Where Temple's bound loses for ¹A₁′, ³E₁′ and ¹E₁′ in H₅³⁺ (regular pentagon, R = 2 bohr)

Two electrons move in the continuum around fixed nuclei: H(1), H(2), H(3), H(4) and H(5) go round a regular pentagon of side R, where R = 2. In atomic units Ĥ = h₁ + h₂ + 1/r₁₂, with h = −∇²/2 − 1/r_H(1) − 1/r_H(2) − 1/r_H(3) − 1/r_H(4) − 1/r_H(5). Energies omit the nuclear repulsion, 5·1/2 + 5·1/3.236 ≈ 4.045. The point group is D5h, with H(1) at (1.70, 0, 0) and the others placed by symmetry. In each of the sectors ¹A₁′ (totally symmetric), ³E₁′ (transforming like x) and ¹E₁′, the levels are E₀ ≤ E₁ ≤ …, with each multiplet counted once. How is a trial function's residual spread over kinetic energy, and what does weighting it gain?

Bounds are rounded outwards (lower ones and ρ down, upper ones up), and gaps and percentages come from the printed numbers. Gaps, w and w·m are rounded up, and shares of ‖r‖² down.

Certified lower bounds on the levels of h include −2.4402 (1a₁′), −2.0325 (1e₁′), −1.5048 (1e₂′), −1.2856 (2a₁′) and −0.9955 (2e₁′). Their sums bound the levels of Ĥ, as the repulsion is positive. Bazley's projection, 1/r₁₂ ≥ (Q r₁₂ Q)⁻¹ with Q spanned by the pairs of 36 orbitals, restores part of it:

sector | some low configurations without repulsion | Bazley's E₀ ≥ | Bazley's E₁ ≥
¹A₁′ | (1a₁′)² −4.8804, (1e₁′)² −4.0650, 1a₁′ 2a₁′ −3.7258 | −4.3787 | −3.5580
³E₁′ | 1a₁′ 1e₁′ −4.4727, 1e₁′ 1e₂′ −3.5373, 1a₁′ 2e₁′ −3.4357 | −4.1024 | −3.1701
¹E₁′ | 1a₁′ 1e₁′ −4.4727, 1e₁′ 1e₂′ −3.5373, 1a₁′ 2e₁′ −3.4357 | −3.9108 | −3.1661

For a normalized ψ of K symmetrized correlated Gaussians, λ = ⟨Ĥ⟩ is an upper bound and r = (Ĥ − λ)ψ is the residual. If λ < ρ ≤ E₁, then (Ĥ − E₀)(Ĥ − ρ) ≥ 0, which gives Temple's E₀ ≥ λ − ‖r‖²/(ρ − λ). Even with half its kinetic energy, h is certified to stay above −3. So with T the electrons' kinetic energy and any s > 0, Ĥ + c ≥ (T + s)/2 for c = 6 + s/2. Dividing the product by Ĥ + c discounts the residual's short wavelengths, and gives the weighted bound E₀ ≥ λ − μ(ρ + c)/(ρ − λ) for a certified μ ≥ 2⟨r|(T + s)⁻¹|r⟩. Both norms are rounded up far enough to cover the rounding of λ.

Both norms come from m(t) = ⟨r|exp(−tT)|r⟩, in which kinetic energies above about 1/t are damped: ‖r‖² = m(0), and μ must be at least 2∫exp(−st)m(t)dt over t > 0. That integrand is convex, so trapezoids overestimate it, and any μ ≥ Σ w·m will do. The weight w is exp(−st) times the lengths of the intervals beside t, with 2/s for the unbounded one. Each sector's first table has m for several bases, and that sum for the largest, all rounded up. Its second compares some smaller bases' gaps with their error, estimated by the height δ of their λ above the best one.

¹A₁′ has ρ = −3.558, s = 1 and c = 6.5:

t | m, K = 4 | m, K = 16 | m, K = 64 | w | w·m
0 | 0.474 | 0.143 | 0.0206 | 2.00×10⁻⁵ | 4.12×10⁻⁷
2×10⁻⁵ | not computed | not computed | 0.00327 | 0.000100 | 3.27×10⁻⁷
0.0001 | not computed | not computed | 0.00117 | 0.000480 | 5.62×10⁻⁷
0.0005 | not computed | 0.0377 | 0.000389 | 0.00190 | 7.40×10⁻⁷
0.002 | 0.249 | 0.0139 | 0.000149 | 0.00949 | 1.42×10⁻⁶
0.01 | 0.110 | 0.00429 | 4.97×10⁻⁵ | 0.0476 | 2.37×10⁻⁶
0.05 | 0.0347 | 0.00107 | 1.30×10⁻⁵ | 0.181 | 2.36×10⁻⁶
0.2 | 0.0112 | 0.000248 | 2.46×10⁻⁶ | 0.778 | 1.92×10⁻⁶
1 | 0.000954 | 1.96×10⁻⁵ | 1.85×10⁻⁷ | 1.04 | 1.93×10⁻⁷

The sum is at most 1.04×10⁻⁵. With μ = 1.04×10⁻⁵ and λ = −4.3681056 the gap is 1.04×10⁻⁵·2.942/0.8101056 ≤ 0.0000378, against Temple's 0.0206/0.8101056 ≤ 0.0255. So E₀ ∈ [−4.3681434, −4.3681056].

K | λ | δ | ‖r‖² | μ | Temple gap/δ | weighted gap/δ
1 | −4.298 | 0.0701 | 0.874 | 0.145 | 17 | 8.2
2 | −4.342 | 0.0261 | 0.632 | 0.0554 | 31 | 8.0
4 | −4.3556 | 0.0125 | 0.474 | 0.0246 | 48 | 7.3
8 | −4.3661 | 0.00201 | 0.294 | 0.00496 | 181 | 9.0
16 | −4.36777 | 0.000336 | 0.143 | 0.000888 | 526 | 9.6

³E₁′ has ρ = −3.171, s = 1 and c = 6.5:

t | m, K = 4 | m, K = 16 | m, K = 64 | w | w·m
0 | 0.513 | 0.140 | 0.0293 | 0.000100 | 2.93×10⁻⁶
0.0001 | not computed | not computed | 0.00365 | 0.000500 | 1.83×10⁻⁶
0.0005 | not computed | 0.0358 | 0.00129 | 0.00190 | 2.46×10⁻⁶
0.002 | 0.258 | 0.0190 | 0.000452 | 0.00949 | 4.29×10⁻⁶
0.01 | 0.109 | 0.00797 | 0.000142 | 0.0476 | 6.76×10⁻⁶
0.05 | 0.0335 | 0.00242 | 4.04×10⁻⁵ | 0.181 | 7.32×10⁻⁶
0.2 | 0.00859 | 0.000536 | 7.08×10⁻⁶ | 0.778 | 5.51×10⁻⁶
1 | 0.000546 | 3.29×10⁻⁵ | 3.77×10⁻⁷ | 1.04 | 3.93×10⁻⁷

The sum is at most 3.15×10⁻⁵. With μ = 3.16×10⁻⁵ and λ = −4.098794 the gap is 3.16×10⁻⁵·3.329/0.927794 ≤ 0.000114, against Temple's 0.0293/0.927794 ≤ 0.0316. So E₀ ∈ [−4.098908, −4.098794].

K | λ | δ | ‖r‖² | μ | Temple gap/δ | weighted gap/δ
1 | −4.011 | 0.0878 | 0.966 | 0.162 | 13 | 7.3
2 | −4.067 | 0.0318 | 0.713 | 0.0575 | 25 | 6.7
4 | −4.0881 | 0.0107 | 0.513 | 0.0221 | 52 | 7.5
8 | −4.0951 | 0.00369 | 0.344 | 0.00817 | 101 | 8.0
16 | −4.09813 | 0.000664 | 0.140 | 0.00159 | 227 | 8.6

¹E₁′ has ρ = −3.167, s = 1 and c = 6.5:

t | m, K = 4 | m, K = 16 | m, K = 64 | w | w·m
0 | 0.621 | 0.213 | 0.0508 | 0.000100 | 5.08×10⁻⁶
0.0001 | not computed | not computed | 0.00863 | 0.000500 | 4.32×10⁻⁶
0.0005 | not computed | not computed | 0.00291 | 0.00190 | 5.53×10⁻⁶
0.002 | not computed | 0.0450 | 0.00113 | 0.00949 | 1.08×10⁻⁵
0.01 | 0.216 | 0.0172 | 0.000360 | 0.0476 | 1.72×10⁻⁵
0.05 | 0.0809 | 0.00463 | 9.93×10⁻⁵ | 0.181 | 1.80×10⁻⁵
0.2 | 0.0218 | 0.00101 | 1.90×10⁻⁵ | 0.778 | 1.48×10⁻⁵
1 | 0.00155 | 7.63×10⁻⁵ | 1.20×10⁻⁶ | 1.04 | 1.25×10⁻⁶

The sum is at most 7.70×10⁻⁵. With μ = 7.70×10⁻⁵ and λ = −3.888918 the gap is 7.70×10⁻⁵·3.333/0.721918 ≤ 0.000356, against Temple's 0.0508/0.721918 ≤ 0.0704. So E₀ ∈ [−3.889274, −3.888918].

K | λ | δ | ‖r‖² | μ | Temple gap/δ | weighted gap/δ
1 | −3.752 | 0.137 | 0.925 | 0.222 | 12 | 9.2
2 | −3.826 | 0.0629 | 0.832 | 0.114 | 20 | 9.2
4 | −3.865 | 0.0239 | 0.621 | 0.0500 | 37 | 10
8 | −3.8825 | 0.00642 | 0.397 | 0.0138 | 86 | 10
16 | −3.8875 | 0.00142 | 0.213 | 0.00339 | 208 | 11

At most 2.72 m(t) of ‖r‖² can lie at kinetic energies T < 1/t, so the rest lies higher. That share is shown for the largest basis, using a lower bound on its ‖r‖². The table also gives the factors by which the error and the two norms fall as K grows, and the enclosure's width relative to the ionization energy (the ion's ground energy, from a separate trial function, less this level's upper bound: −2.440 + 4.368 = 1.928 for ¹A₁′, −2.440 + 4.098 = 1.658 for ³E₁′, −2.440 + 3.888 = 1.448 for ¹E₁′).

sector | share of ‖r‖² | K | δ falls by | μ by | ‖r‖² by | width | seconds for the largest basis
¹A₁′ | 1 − 2.72·0.00117/0.0204 ≥ 84% at T > 10000 | 4 → 16 | 37 | 28 | 3.3 | 0.0020% | 39
³E₁′ | 1 − 2.72·0.00129/0.0292 ≥ 87% at T > 2000 | 4 → 16 | 16 | 14 | 3.7 | 0.0069% | 37
¹E₁′ | 1 − 2.72·0.00291/0.0507 ≥ 84% at T > 2000 | 4 → 16 | 17 | 15 | 2.9 | 0.025% | 36